Power iteration with two-sided bounds for the transverse-field Ising model on a graph of six sites and 14 bonds

The bonds ⟨ij⟩ are 1–2, 1–3, 1–4, 1–5, 2–3, 2–4, 2–5, 2–6, 3–4, 3–5, 3–6, 4–5, 4–6, 5–6. With Pauli matrices, H = Σ J ZᵢZⱼ − Σ h Xᵢ. Enclose the lowest eigenvalue E₀ for
  (a) J = −1; h = 4
  (b) J = 1; h = 3
  (c) J = 1; h = 2

Bounds are rounded outwards (lower ones down, upper ones up). Percentages come from the rounded numbers as printed.

(a) No off-diagonal element is positive, so by Perron–Frobenius some ground state is nonnegative and has every symmetry. Up to the site permutations (2 3 4 5), (1 6) and (2 3), and flipping all spins, the amplitudes (with their weights) are ψ₁ on ↑↑↑↑↑↑ (2), ψ₂ on ↓↑↑↑↑↑ (4), ψ₃ on ↑↓↑↑↑↑ (8), ψ₄ on ↓↓↑↑↑↑ (16), ψ₅ on ↓↑↑↑↑↓ (2), ψ₆ on ↑↓↓↑↑↑ (12), ψ₇ on ↓↓↓↑↑↑ (12), ψ₈ on ↓↓↑↑↑↓ (8). The weight w counts the configurations that share an amplitude. H is symmetric for the squared norm Σ wψ², and ⟨H⟩ = Σ wψ(Hψ)/Σ wψ². On the amplitudes, H acts as
  (Hψ)₁ = −14ψ₁ − 8ψ₂ − 16ψ₃
  (Hψ)₂ = −4ψ₁ − 6ψ₂ − 16ψ₄ − 4ψ₅
  (Hψ)₃ = −4ψ₁ − 4ψ₃ − 8ψ₄ − 12ψ₆
  (Hψ)₄ = −4ψ₂ − 4ψ₃ − 12ψ₇ − 4ψ₈
  (Hψ)₅ = −8ψ₂ + 2ψ₅ − 16ψ₈
  (Hψ)₆ = −8ψ₃ + 2ψ₆ − 8ψ₇ − 8ψ₈
  (Hψ)₇ = −16ψ₄ − 8ψ₆ + 2ψ₇
  (Hψ)₈ = −8ψ₄ − 4ψ₅ − 12ψ₆ + 4ψ₈

For any positive ψ, E₀ lies between the least and the greatest ratio Hψ/ψ (Collatz–Wielandt), taken entry by entry. A well-chosen constant minus H amplifies the ground state, at least for the first few steps. Apply −7 − H repeatedly, removing common factors. Each row gives valid bounds, rounded outwards, with the first entry that sets each, and the best are kept:
ψ | Hψ | least ratio | greatest ratio
(1, 1, 1, 1, 1, 1, 1, 1) | (−38, −30, −28, −24, −22, −22, −22, −20) | −38.0000 (ψ₁) | −20.0000 (ψ₈)
(31, 23, 21, 17, 15, 15, 15, 13) | (−954, −594, −524, −408, −362, −362, −362, −324) | −30.7742 (ψ₁) | −24.0000 (ψ₄)
(737, 433, 377, 289, 257, 257, 257, 233) | (−19814, −11198, −9852, −7256, −6678, −6422, −6166, −5492) | −26.8847 (ψ₁) | −23.5708 (ψ₈)
The last ψ has ⟨H⟩ = −164357120/6461248 ≤ −25.4373.

Hence −26.8847 ≤ E₀ ≤ −25.4373, a gap of 13% of the trial energy's depth below the best unsymmetrized configuration (at −14). Numerically (uncertified) E₀ ≈ −25.5284, so the lower bound has 94% of the slack.

(b) Now
  (Hψ)₁ = 14ψ₁ − 6ψ₂ − 12ψ₃
  (Hψ)₂ = −3ψ₁ + 6ψ₂ − 12ψ₄ − 3ψ₅
  (Hψ)₃ = −3ψ₁ + 4ψ₃ − 6ψ₄ − 9ψ₆
  (Hψ)₄ = −3ψ₂ − 3ψ₃ − 9ψ₇ − 3ψ₈
  (Hψ)₅ = −6ψ₂ − 2ψ₅ − 12ψ₈
  (Hψ)₆ = −6ψ₃ − 2ψ₆ − 6ψ₇ − 6ψ₈
  (Hψ)₇ = −12ψ₄ − 6ψ₆ − 2ψ₇
  (Hψ)₈ = −6ψ₄ − 3ψ₅ − 9ψ₆ − 4ψ₈

Apply 8 − H repeatedly:
ψ | Hψ | least ratio | greatest ratio
(1, 1, 1, 1, 1, 1, 1, 1) | (−4, −12, −14, −18, −20, −20, −20, −22) | −22.0000 (ψ₈) | −4.0000 (ψ₁)
(6, 10, 11, 13, 14, 14, 14, 15) | (−108, −156, −178, −234, −268, −268, −268, −306) | −20.4000 (ψ₈) | −15.6000 (ψ₂)
(78, 118, 133, 169, 190, 190, 190, 213) | (−1212, −2124, −2426, −3102, −3644, −3596, −3548, −4146) | −19.4648 (ψ₈) | −15.5384 (ψ₁)
The last ψ has ⟨H⟩ = −36898496/1967904 ≤ −18.7501.

Hence −19.4648 ≤ E₀ ≤ −18.7501, a gap of 4.8% of the trial energy's depth below the best unsymmetrized configuration (at −4). Numerically E₀ ≈ −18.7674, so the lower bound has 98% of the slack.

(c) Now
  (Hψ)₁ = 14ψ₁ − 4ψ₂ − 8ψ₃
  (Hψ)₂ = −2ψ₁ + 6ψ₂ − 8ψ₄ − 2ψ₅
  (Hψ)₃ = −2ψ₁ + 4ψ₃ − 4ψ₄ − 6ψ₆
  (Hψ)₄ = −2ψ₂ − 2ψ₃ − 6ψ₇ − 2ψ₈
  (Hψ)₅ = −4ψ₂ − 2ψ₅ − 8ψ₈
  (Hψ)₆ = −4ψ₃ − 2ψ₆ − 4ψ₇ − 4ψ₈
  (Hψ)₇ = −8ψ₄ − 4ψ₆ − 2ψ₇
  (Hψ)₈ = −4ψ₄ − 2ψ₅ − 6ψ₆ − 4ψ₈

Apply 9 − H repeatedly:
ψ | Hψ | least ratio | greatest ratio
(1, 1, 1, 1, 1, 1, 1, 1) | (2, −6, −8, −12, −14, −14, −14, −16) | −16.0000 (ψ₈) | 2.0000 (ψ₁)
(7, 15, 17, 21, 23, 23, 23, 25) | (−98, −138, −168, −252, −306, −306, −306, −368) | −14.7200 (ψ₈) | −9.2000 (ψ₂)
(161, 273, 321, 441, 513, 513, 513, 593) | (−1406, −3238, −3880, −5452, −6862, −6734, −6606, −8240) | −13.8955 (ψ₈) | −8.7329 (ψ₁)
The last ψ has ⟨H⟩ = −180673792/13941568 ≤ −12.9593.

Hence −13.8955 ≤ E₀ ≤ −12.9593, a gap of 10% of the trial energy's depth below the best unsymmetrized configuration (at −4). Numerically E₀ ≈ −13.0028, so the lower bound has 95% of the slack.